Ground-state bootstrap of coupled anharmonic modes

On the whole of ℝ², with ħ = 1, H = ½(p_x² + p_y²) + V and
  V = x⁴ − 0.5y² + y⁴ − x²y − 0.25xy³ + 2y.
Bound the ground energy E₀ on both sides.

Bounds, including derived ones, are rounded outwards (lower ones down, upper ones up). Widths, growth factors and percentages come from the printed numbers, and keep two significant digits.

The partial derivatives of V are
  V_x = 4x³ − 0.25y³ − 2xy
  V_y = −0.75xy² + 4y³ − x² − y + 2
Stationarity, ⟨[H, O]⟩ = 0, gives
  O = xp_x: ⟨p_x²⟩ = 4⟨x⁴⟩ − 0.25⟨xy³⟩ − 2⟨x²y⟩
  O = yp_y: ⟨p_y²⟩ = −0.75⟨xy³⟩ + 4⟨y⁴⟩ − ⟨x²y⟩ − ⟨y²⟩ + 2⟨y⟩
  O = p_x: 4⟨x³⟩ − 0.25⟨y³⟩ − 2⟨xy⟩ = 0
  O = p_y: −0.75⟨xy²⟩ + 4⟨y³⟩ − ⟨x²⟩ − ⟨y⟩ + 2 = 0
So E₀ = ⟨ε⟩, with ε = 3x⁴ − 0.75xy³ + 3y⁴ − 2.5x²y − y² + 3y.

Every state has ⟨O†O⟩ ≥ 0, and the ground state also has ⟨O†[H, O]⟩ ≥ 0, as O cannot lower its energy. For O = ∂_x + W, with a polynomial W, these are ⟨P⟩ ≥ 0 and ⟨N⟩ ≥ 0, where
  P = xV_x + W² − W_x, N = ½V_xx − 2WV_x + 0.5|∇W|², and likewise in the other variables.

From below:
  O = ∂_x + 0.03 + 1.5x − 0.03y − 0.08x² − 0.01xy + 0.03y²: P₁ = 4.0064x⁴ + 0.0016x³y − 0.0047x²y² − 0.2506xy³ + 0.0009y⁴ − 0.24x³ − 2.0252x²y + 0.0906xy² − 0.0018y³ + 2.2452x² − 0.0906xy + 0.0027y² + 0.25x + 0.0082y − 1.4991
  O = ∂_y + 1.1 − 0.02x + 0.63y − 0.56x² + 0.14xy − 1.1y²: P₂ = 0.3136x⁴ − 0.1568x³y + 1.2516x²y² − 1.058xy³ + 5.21y⁴ + 0.0224x³ − 1.7112x²y + 0.2204xy² − 1.386y³ − 1.2316x² + 0.2828xy − 3.0231y² − 0.184x + 5.586y + 0.58
  ε − 0.5P₁ − 0.5P₂ = 0.84x⁴ + 0.0776x³y − 0.62345x²y² − 0.0957xy³ + 0.39455y⁴ + 0.1088x³ − 0.6318x²y − 0.1555xy² + 0.6939y³ − 0.5068x² − 0.0961xy + 0.5102y² − 0.033x + 0.2029y + 0.45955
This equals 0.37 + vᵀGv, where the positive pivots of G's Gaussian elimination show that it is a sum of squares:
  v = (y², xy, x², y, x, 1), G = [0.39455, −0.04785, −0.32, 0.34695, −0.039, 0.099; −0.04785, 0.01655, 0.0388, −0.03875, 0.01, −0.012; −0.32, 0.0388, 0.84, −0.3259, 0.0544, −0.26; 0.34695, −0.03875, −0.3259, 0.3122, −0.03605, 0.10145; −0.039, 0.01, 0.0544, −0.03605, 0.0132, −0.0165; 0.099, −0.012, −0.26, 0.10145, −0.0165, 0.08955], pivots ≈ 0.39, 0.011, 0.58, 0.0027, 0.0049, 0.0088
Hence E₀ ≥ 0.37.

From above:
  O = ∂_x + 2.7x: N₃ = −21.6x⁴ + 1.35xy³ + 10.8x²y + 6x² − y + 3.645
  O = ∂_y + 2.6y: N₄ = 3.9xy³ − 20.8y⁴ + 5.2x²y − 0.75xy + 11.2y² − 10.4y + 2.88
  −ε − 0.2N₃ − 0.3N₄ + 0.6V_y = 1.32x⁴ − 0.69xy³ + 3.24y⁴ − 1.22x²y − 0.45xy² + 2.4y³ − 1.8x² + 0.225xy − 2.36y² − 0.28y − 0.393
This equals −1.9 + vᵀGv:
  v = (y², xy, x², y, 1), G = [3.24, −0.345, −0.122, 1.2, −1.56; −0.345, 0.244, 0, −0.225, 0.1125; −0.122, 0, 1.32, −0.61, −0.9; 1.2, −0.225, −0.61, 0.76, −0.14; −1.56, 0.1125, −0.9, −0.14, 1.507], pivots ≈ 3.2, 0.21, 1.3, 0.022, 0.037
Hence E₀ ≤ 1.9.

Give weight 1 to x and y and weight 2 to each momentum. Both conditions, for all O up to a total weight, and stationarity, for products of two such O, form a semidefinite program in the moments. Its least and greatest ⟨H⟩ bound E₀, and its duals are checked exactly. The width between the bounds is relative to the zero-point energy, E₀ − min V ≈ 2.16.

constraints | free moments | lower | upper | width | seconds
⟨V⟩ with position moments only | 14 | −1.5581 | none | — | 0.01
weight 2, without ⟨O†[H, O]⟩ ≥ 0 | 11 | 0.39 | none | — | 0.02
weight 2 (8 operators) | 17 | 0.39 | 1.59 | 0.56 | 0.03
weight 3 (16 operators) | 35 | 0.5973 | 0.636 | 0.018 | 0.08
weight 4 (30 operators) | 52 | 0.605064 | 0.6064 | 6.2×10⁻⁴ | 0.4
weight 5 (50 operators) | 85 | 0.60513764 | 0.6051390 | 6.3×10⁻⁷ | 2
weight 6 (80 operators) | 115 | 0.60513781 | 0.60513783 | 9.3×10⁻⁹ | 15

Trial states give E₀ ≤ 0.6110 (Hartree product) and E₀ ≤ 0.60513782 (44 oscillator states a variable). The bootstrap's upper bound passes the first at weight 4.

With constraints left out at weight 4, each bound's distance from the opposite end of the best interval, [0.60513781, 0.60513782], grows by the factor in brackets:

restriction | lower | upper
momenta appear in no product | 0.590 (×210) | 1.46 (×680)
no O above weight 2 mixes variables | 0.60428 (×12) | 0.6133 (×6.5)
⟨O†O⟩ only to weight 3 | 0.6030 (×29) | 0.617 (×9.4)
no O of weight 4 acts on x | 0.6038 (×18) | 0.619 (×11)
no O of weight 4 acts on y | 0.5984 (×91) | 0.622 (×13)

The same constraints bound other means. The further columns are uncertified.

mean of | certified at weight 4 | a loose optimum at weight 2, without ⟨O†[H, O]⟩ ≥ 0 | Hartree product state
x | [−0.03417, −0.03383] | −0.023 | −0.038
y | [−0.5972, −0.5951] | −0.49 | −0.60
x² | [0.25515, 0.25562] | 0.33 | 0.25
y² | [0.58935, 0.59026] | 0.53 | 0.59
xy | [0.02879, 0.02912] | 0.023 | 0.022
x⁴ | [0.18055, 0.18095] | 0.11 | 0.18
p_x² | [1.00220, 1.00300] | 0.76 | 1.01

The covariance of x and y is in [0.00838, 0.00899], so they are correlated. The variance of y is at least 0.232, so the dipole sum rule makes its polarizability at least 4 × 0.232² ≥ 0.215. A Gaussian with variances 0.25 and 0.21, centred at (−0.04, −0.6), gives E₀ ≤ 0.6607, above the best upper bound by 2.6% of the zero-point energy.